Band minimum with Raman-type spin–orbit coupling, in a rectangular lattice with plane group p2gg

A spin-½ particle in the infinite plane has H = p² + 0.5 p₁σy + 0.2 σz + V, where p₁ and p₂ are the components of −i∇ along ∇x and across it (on the side of ∇y), and

V = 0.5 C₁ + 0.2 C₂
C₁ = cos x cos y
C₂ = sin 2x sin y

The coordinates are the phases bᵢ·r of the cell's reciprocal basis, so ∇² = ∂x² + 0.5∂y², with energies in units of ħ²b₁²/2m. Reciprocal vectors G = (h, j) have integer entries, and |G|² = h² + 0.5j². Bound its least energy E₁ over all Bloch vectors.

Bounds are rounded outwards (lower ones down, upper ones up), and squared distances are rounded up. Percentages come from the printed numbers.

Term by term V ≥ −(0.5×1 + 0.2×1) = −0.7, and subdividing the cell proves V ≥ v = −0.501. First bound E₀, the least energy of p² + V, whose eigenfunction is positive and so fully symmetric.

function | t = p² | mean square
f₁ = 1 | 0 | 1
f₂ = cos x cos y | 1.5 | 1/4
f₃ = cos 2y | 2 | 1/2
f₄ = sin x sin 2y | 3 | 1/4
f₅ = cos 2x | 4 | 1/2
f₆ = sin 2x sin y | 4.5 | 1/4
f₇ = cos 2x cos 2y | 6 | 1/4
f₈ = sin 3x sin 2y | 11 | 1/4

C₁f₁ = f₂
C₂f₁ = f₆
Vf₁ = 0.5 f₂ + 0.2 f₆
C₁f₂ = (1/4) f₁ + (1/4) f₃ + (1/4) f₅ + (1/4) f₇
C₂f₂ = (1/4) f₄ + (1/4) f₈
Vf₂ = 0.125 f₁ + 0.125 f₃ + 0.05 f₄ + 0.125 f₅ + 0.125 f₇ + 0.05 f₈

Orthogonal to f₁ and f₂, p² + V ≥ t + v ≥ 2 − 0.501 = 1.499. So E = −0.044 is a lower bound if the Schur complement of p² + V − E on f₁ and f₂ is nonnegative. Each other function lowers that by at most the product of its couplings over t + v − E, which leaves [[a, b], [b, c]], with
a = 0.044 − 0.01/4.043 ≥ 0.0415
c = 0.386 − 0.0078125/1.543 − 0.000625/2.543 − 0.0078125/3.543 − (1/256)/5.543 − 0.000625/10.543 ≥ 0.3777
b = 0.125
As a > 0 and ac ≥ b², E₀ ≥ −0.044. From above, f₁ + u f₂ has energy (0.25 u + 0.375 u²)/(1 + 0.25 u²), and u = −0.32 gives E₀ ≤ −0.040. More functions give −0.0434 ≤ E₀ ≤ −0.0433.

Without V the least energy is min [p² − √(0.25 p² + 0.04)] = −0.2, so E₁ ≥ −0.701. Multiplying the minimizing spinor plane wave by that eigenfunction gives E₁ ≤ E₀ − 0.2 ≤ −0.243. Completing squares, H = (p₁ + 0.25σy)² + p₂² − 0.0625 + 0.2σz + V. A gauge field, even a matrix one, can't bring the kinetic energy below that of the spinor's modulus, so this diamagnetic inequality gives E₁ ≥ E₀ − 0.0625 − 0.2 ≥ −0.306. Or give a share s of p² to the spin terms and the rest to V, and add the two parts' least energies. These rows include the best of s = 0.1, 0.2, …, 0.9:

s | spin part ≥ | lattice part ≥ | E₁ ≥
0.3 | −0.257 | −0.062 | −0.319
0.5 | −0.205 | −0.085 | −0.290
0.7 | −0.200 | −0.131 | −0.331

V's symmetries, with the spin turned to match and time reversed for each reflection, leave 1/4 of the zone, a quadrilateral with corners Γ = (0, 0), Y = (0, 1/2), X = (1/2, 0) and S = (1/2, 1/2). Keep 86 spinor waves, and use H ≥ p² − 0.5 |p| − 0.701 on the rest, with |p| ≥ |G| − max |k|, in a Schur complement at energy 0.4, to get a lower matrix. Cut the domain into cells, and let μ be the lower matrix's least eigenvalue at k, which is at most the lowest band there. For any point c, μ − |k − c|² is concave in k, so its least value at the corners bounds the whole cell. With rounded entries, eight triangles give E₁ ≥ −0.253:

corners | μ there | c | squared distance to c | least difference
Γ, (0, 1/4), (1/4, 1/4) | −0.248, −0.218, −0.193 | (0.05, 0.05) | 0.004, 0.023, 0.060 | −0.253
Γ, (1/8, 0), (1/8, 1/8) | −0.248, −0.242, −0.234 | (0.04, 0) | 0.002, 0.008, 0.016 | −0.250
(0, 1/4), Y, (1/4, 1/4) | −0.218, −0.131, −0.193 | (0.08, 0.25) | 0.007, 0.038, 0.029 | −0.225
(1/8, 0), (1/4, 0), (1/8, 1/8) | −0.242, −0.222, −0.234 | (1/8, 0) | 0, 0.016, 0.008 | −0.242
(1/8, 1/8), (1/4, 0), (1/4, 1/4) | −0.234, −0.222, −0.193 | (0.16, 0.09) | 0.002, 0.013, 0.021 | −0.236
(1/4, 0), X, (1/4, 1/4) | −0.222, −0.128, −0.193 | (0.25, 0.01) | 0.001, 0.063, 0.029 | −0.223
(1/4, 1/4), Y, S | −0.193, −0.131, −0.066 | (0.21, 0.29) | 0.003, 0.067, 0.107 | −0.198
(1/4, 1/4), X, S | −0.193, −0.128, −0.066 | (0.29, 0.21) | 0.003, 0.067, 0.087 | −0.196

Ritz's value at Γ gives E₁ ≤ −0.247234. The slack is the distance to the best upper bound, as a share of E₀ − E₁ ≈ 0.204. Now bisect the worst cell repeatedly, each half keeping its parent's bound if that is better. Here the corner values and distances aren't rounded.

method | E₁ ≥ | slack | time
diamagnetic | −0.306 | 29% | –
sharing, s = 0.5 | −0.290 | 21% | –
two triangles | −0.273 | 13% | 16 ms
eight triangles | −0.2514 | 2.0% | 95 ms
30 triangles | −0.247268 | 0.017% | 0.4 s

So −0.247268 ≤ E₁ ≤ −0.247234. The spin terms gain between 1.01 and 1.02 times what they do without V. At other couplings:

spin–orbit terms times | E₀ − E₁ | without V | a near-best k
0.5 | [0.200, 0.201] | 0.200 | (0, 0)
1 | [0.203, 0.204] | 0.200 | (0, 0)
1.5 | [0.217, 0.218] | 0.212 | (0.25, 0)